Free energy of the Blume–Capel model on the prismatic pentagonal lattice with two types of bond

The infinite prismatic pentagonal lattice has sites A, B and C in each cell (x,y). With a bare letter meaning cell 0, the bonds of type 1 are the translates of A–C(0,−1), B–C and C–C(1,0); those of type 2 are the translates of A–B and A–B(−1,0). Each site has a spin σ = +1, 0 or −1. The Boltzmann weight has a factor (3/4)^(σᵢσⱼ) for each bond of type 1 and 10^(σᵢσⱼ) for each bond of type 2. Z sums these weights on a box of N sites with free boundaries. Bound p = lim (ln Z)/N, which is −βf per site.

Bounds are rounded outwards (lower ones down, upper ones up), and the gaps between them come from the printed numbers.

Give the states +, 0, − independent probabilities (91/92, 1/92, 0) on A and B; (4/19, 6/19, 9/19) on C. By Gibbs–Bogoliubov, p is at least any state's entropy plus its mean log weight, here 0.38863 − 0.15045 ln(3/4) + 0.65225 ln 10, so p ≥ 1.9337.

Order the sites by y, then x, then letter, and write the weight as a product of one factor W per site, which depends on that site and on a few earlier ones, its shield. Summing over the last site turns its W into a number R(shield), and so on backwards, so each site multiplies Z by between min R and max R. Moving a positive factor from some sites in one W to their translates in another leaves p unchanged, and can make R more even. Each site is numbered 0, and its shield 1, 2, … is the first k of its list, but always includes those before the semicolon, with which it interacts.
A: B(−1,0), C(0,−1); C(1,−1), C(−1,0), C(2,−1), C(3,−1), C(4,−1)
B: A; C(1,−1), C(−1,0), C(2,−1), C(3,−1), C(4,−1), C(−2,0)
C: B, C(−1,0); C(2,−1), C(1,−1), C(−2,0), C(3,−1), C(−3,0)
Shield states are listed up to reversing all spins.

With nothing moved, only the sites that interact with site 0 matter.
A: W = (3/4)^(σ₀σ₂) · 10^(σ₀σ₁), so R(++) = 15/2 + 1 + 2/15 = 259/30, R(+0) = 10 + 1 + 1/10 = 111/10, R(+−) = 40/3 + 1 + 3/40 = 1729/120, R(0+) = 3/4 + 1 + 4/3 = 37/12, R(00) = 3.
B: W = 10^(σ₀σ₁), so R(+) = 10 + 1 + 1/10 = 111/10, R(0) = 3.
C: W = (3/4)^(σ₀σ₁ + σ₀σ₂), so R(++) = 9/16 + 1 + 16/9 = 481/144, R(+0) = R(0+) = 3/4 + 1 + 4/3 = 37/12, R(+−) = R(00) = 3.
Hence 3 × 3 × 3 ≤ e^(3p) ≤ 1729/120 × 111/10 × 481/144, and 1.098 ≤ p ≤ 2.094.

At k = 1, move factors from 1 of A to 0 of B and 1 of B to 0 of A.
A: W = (3/4)^(σ₀σ₂) · 10^(σ₀σ₁) · (2/9)^(−σ₀² + σ₁²), so R(++) = 15/2 + 2/9 + 2/15 = 707/90, R(+0) = 10 + 2/9 + 1/10 = 929/90, R(+−) = 40/3 + 2/9 + 3/40 = 4907/360, R(0+) = 27/8 + 1 + 6 = 83/8, R(00) = 2×9/2 + 1 = 10.
B: W = 10^(σ₀σ₁) · (9/2)^(σ₀² − σ₁²), so R(+) = 10 + 2/9 + 1/10 = 929/90, R(0) = 2×9/2 + 1 = 10.
C: W = (3/4)^(σ₀σ₁ + σ₀σ₂), so R(++) = 9/16 + 1 + 16/9 = 481/144, R(+0) = R(0+) = 3/4 + 1 + 4/3 = 37/12, R(+−) = R(00) = 3.
Hence 707/90 × 10 × 3 ≤ e^(3p) ≤ 4907/360 × 929/90 × 481/144, and 1.820 ≤ p ≤ 2.051.

Next, arbitrary moved factors are optimized for each side separately, the lower one by a local search. The upper bound is then the Markov entropy decomposition, which replaces the entropy per site by that of a site given its shield. Gaps are relative to Δ = p − 1.0986, the gain over uniformly random states, which is 0.853 at the midpoint of the best bounds.
k | shield states | p ≥ | p ≤ | gap/Δ | time
1 | 12 | 1.939 | 2.019 | 9.4% | 0.2 s
2 | 15 | 1.940 | 2.016 | 8.9% | 0.2 s
3 | 42 | 1.940 | 1.978 | 4.5% | 0.3 s
4 | 123 | 1.940 | 1.971 | 3.6% | 0.4 s
5 | 366 | 1.941 | 1.966 | 2.9% | 1 s
6 | 1,095 | 1.941 | 1.964 | 2.7% | 5 s
7 | 3,282 | 1.941 | 1.962 | 2.5% | 33 s

Adding C(1,−1) for A, C(−1,0) for B and C(2,−1) for C at k = 3 divides the gap by 2.0. The table's best lower bound uses factors that break the symmetry as the product state does. The symmetric ones found give only 1.916. The Bethe approximation, 1.9464, is not excluded by the bounds. At k = 5, the upper bound is 2.094 with nothing moved, 2.019 with one-site factors, 1.970 with pairs and 1.966 with triples, as with all factors.

The local distribution that attains the k = 7 upper bound has, uncertified, ⟨σᵢσⱼ⟩ = −0.183 on type 1, ⟨σᵢσⱼ⟩ = 0.953 on type 2 and ⟨σᵢ²⟩ = 0.885, against −0.150, 0.978 and 0.887 in the product state. With an added weight w^(σᵢ²) for each site, the bounds on p are these.
w | product state ≥ | k = 5 ≥ | k = 5 ≤
4/5 | 1.737 | 1.745 | 1.770
7/8 | 1.815 | 1.823 | 1.848
10/11 | 1.849 | 1.856 | 1.882
1 | 1.933 | 1.941 | 1.966
11/10 | 2.018 | 2.026 | 2.050
8/7 | 2.053 | 2.060 | 2.085
5/4 | 2.133 | 2.141 | 2.165